An off-centre donor in a parabolic dot and a magnetic field

The confinement has ω_x = 0.25, ω_y = 0.25 and ω_z = 0.5, and B = 1 lies along z. In effective atomic units and without spin, H = ½(p + A)² + 0.03125(x − 2)² + 0.03125y² + 0.125z² − 1/r, with A = (−½y, ½x, 0). Enclose E, the lowest level with even parity under z → −z, in the 3D continuum.

Bounds, including intermediate ones, are rounded outwards (lower ones down, upper ones up). Gaps and percentages come from the printed numbers.

Expanded, H = H₀ − 1/r with H₀ = ½p² + (5/32)ρ² + 0.125z² − 0.125x + ½L_z + 0.125, where ρ² = x² + y². Its normal modes have Ω⁴ − 1.125Ω² + 1/256 = 0, or Ω = 0.05902 and 1.059; Ω = 0.5 along z. So its spectrum in the sector starts at E₀ ≈ 0.8090.

By the diamagnetic inequality, 0.39(p + A)² − 1/r ≥ −0.5/0.78. The rest of H is at least 0.2780, so E ≥ −0.3631. Giving 0.08p² to the attraction puts its level n = 1 at −0.5/0.16. Then H₀ − 0.08p² has Ω⁴ − 1.025Ω² + 0.00015625 = 0, or Ω = 0.012348 and 1.0123; Ω = 0.45826 along z; and a classical minimum of −0.4, so it's at least 0.3414. Together, E ≥ −2.7836. From above, the trial function e^(−λr) with nℓ, m = 1s, 0 has ⟨H⟩ = 0.5λ² − λ + 0.125 + 0.4375/λ², and λ = 1.4 gives E ≤ −0.0717.

To prove E ≥ ε, show that H − ε has no negative eigenvalue. For a share t of the kinetic energy, write H − ε = [t(p² + λ²)/2 − 1/r] + W. The bracket is diagonal in the Sturmians, which are Coulomb functions with the common exponent λ and ⟨1/r⟩ = 1. Its entries are tλn − 1, with n = radial nodes + ℓ + 1, so only the first few are negative. If W ≥ 0, then W ≥ WP(PWP)⁻¹PW for any projector P (Aronszajn), and with P on a few Sturmians that leaves a finite matrix. For one function φ, with w = ⟨s, Wφ⟩ on each Sturmian s, the determinant changes sign, so that one negative eigenvalue is lifted, if ⟨φ, Wφ⟩ + Σw²/(tλn − 1) < 0. Sturmians left out of a table have w = 0.

Take t = 0.16, λ = 4 and ε = −0.94. Then H₀ − 0.08p² has Ω⁴ − 1.025Ω² + 0.00015625 = 0, or Ω = 0.0123475 and 1.01235; Ω = 0.458258 along z; and a classical minimum of −0.4, so it's at least 0.34147. That is at least ε + tλ²/2 = 0.34, so W ≥ 0. For the single Sturmian φ with nℓ, m = 1s, 0, which L_z annihilates,
  Wφ = [3.36/r − 6.935 + (5/32)ρ² + 0.125z² − 0.125x]φ.
The table has each operator's element between s and φ at λ = 1. By scaling, w is their sum with the weights −6.935/4 ≈ −1.7338, 0.15625/4³ ≈ 0.0024414, 0.125/4³ ≈ 0.0019531 and −0.125/4² = −0.0078125, plus 3.36 for s = φ.
s (nℓ, m) | overlap | ρ² | z² | x | w | tλn − 1 | w²/(tλn − 1)
1s, 0 | 1 | 2 | 1 | 0 | 1.633 | −0.36 | −7.407
2s, 0 | −√2/2 | −3√2 | −3√2/2 | 0 | 1.211 | 0.28 | 5.238
2p, 1 | 0 | 0 | 0 | −1 | 0.007813 | 0.28 | 2.2e-4
2p, −1 | 0 | 0 | 0 | 1 | −0.007813 | 0.28 | 2.2e-4
3s, 0 | 0 | 2√3 | √3 | 0 | 0.01184 | 0.92 | 1.5e-4
3p, 1 | 0 | 0 | 0 | 1/2 | −0.003906 | 0.92 | 1.7e-5
3p, −1 | 0 | 0 | 0 | −1/2 | 0.003906 | 0.92 | 1.7e-5
3d, 0 | 0 | −√6 | √6 | 0 | −0.001196 | 0.92 | 1.6e-6
4s, 0 | 0 | −1 | −1/2 | 0 | −0.003418 | 1.56 | 7.5e-6
4d, 0 | 0 | 1 | −1 | 0 | 4.883e-4 | 1.56 | 1.5e-7
The last column and ⟨φ, Wφ⟩ = 1.633 add up to −0.54 < 0. That lifts the bracket's only negative entry, so E ≥ −0.94.

Now P takes all Sturmians with n ≤ N. The upper bound is Rayleigh–Ritz's in the same shells, with its own λ, and both are checked in interval arithmetic.
N | functions | λ | t | lower | upper | gap/binding | seconds, given λ
1 | 1 | 4 | 0.16 | −0.94 | −0.071 | 0.94 | 0.02
2 | 4 | 2.2 | 0.173 | −0.35 | −0.102 | 0.27 | 0.03
3 | 10 | 2.5 | 0.158 | −0.134 | −0.1086 | 0.028 | 0.02
5 | 35 | 3 | 0.139 | −0.11179 | −0.11089 | 9.8e-4 | 0.04
7 | 84 | 3 | 0.139 | −0.111055 | −0.1110259 | 3.2e-5 | 0.09
10 | 220 | 3 | 0.13 | −0.11103048 | −0.11103026 | 2.4e-7 | 0.2
With E₀ ≈ 0.809016994, the binding energy obeys 0.92004725 ≤ E₀ − E ≤ 0.92004748, and relative gaps use its lower end. The earlier lower bounds fall short of the best upper one by 27% (diamagnetic inequality), 290% (shared kinetic energy) and 90% (one-function projection).

Perturbation theory from −1/2 adds 0.5625 at first order, and −0.6859 (ℓ = 0), −9/256 (ℓ = 1) and −5/1536 (ℓ = 2) at second order. Its total, −0.662, is below the best lower bound by 60% of the binding energy.

Keeping only the lowest angular momenta, at N = 7 and the same λ, with t searched afresh:
max ℓ | its weight in ψ at N = 10 (uncertified) | lower | upper
0 | 0.9828 | −0.56 | −0.100
1 | 0.0167 | −0.11201 | −0.11068
2 | 4.1e-4 | −0.111089 | −0.111010
3 | 1.4e-5 | −0.111056 | −0.1110254
4 | 4.8e-7 | −0.111055 | −0.1110259

The best Ritz function's moments (uncertified), with the first trial's in brackets, are ⟨1/r⟩ ≈ 1.28 (1.40), ⟨x²⟩ ≈ 0.526 (0.510), ⟨y²⟩ ≈ 0.481 (0.510), ⟨z²⟩ ≈ 0.506 (0.510), ⟨x⟩ ≈ 0.163 (0) and ⟨L_z⟩ ≈ −0.0142 (0).

Varying the offset, which leaves E₀ the same:
offset | binding at least | at most
0.2 | 1.03391 | 1.03393
1.2 | 0.99361 | 0.99363
2 | 0.92004 | 0.92005
2.6 | 0.84092 | 0.84099

The sector's lowest level of H + gx is concave in g, and its slope is the mean ⟨x⟩. So the chords between lower bounds at ±g and E ≤ −0.11103026 enclose that mean.
g | lower at g | lower at −g | mean ≥ | ≤
0.04 | −0.10561777 | −0.11871337 | 0.135 | 0.193
0.004 | −0.11039013 | −0.11169344 | 0.1600 | 0.1658
0.0004 | −0.11096543 | −0.11109575 | 0.1620 | 0.1638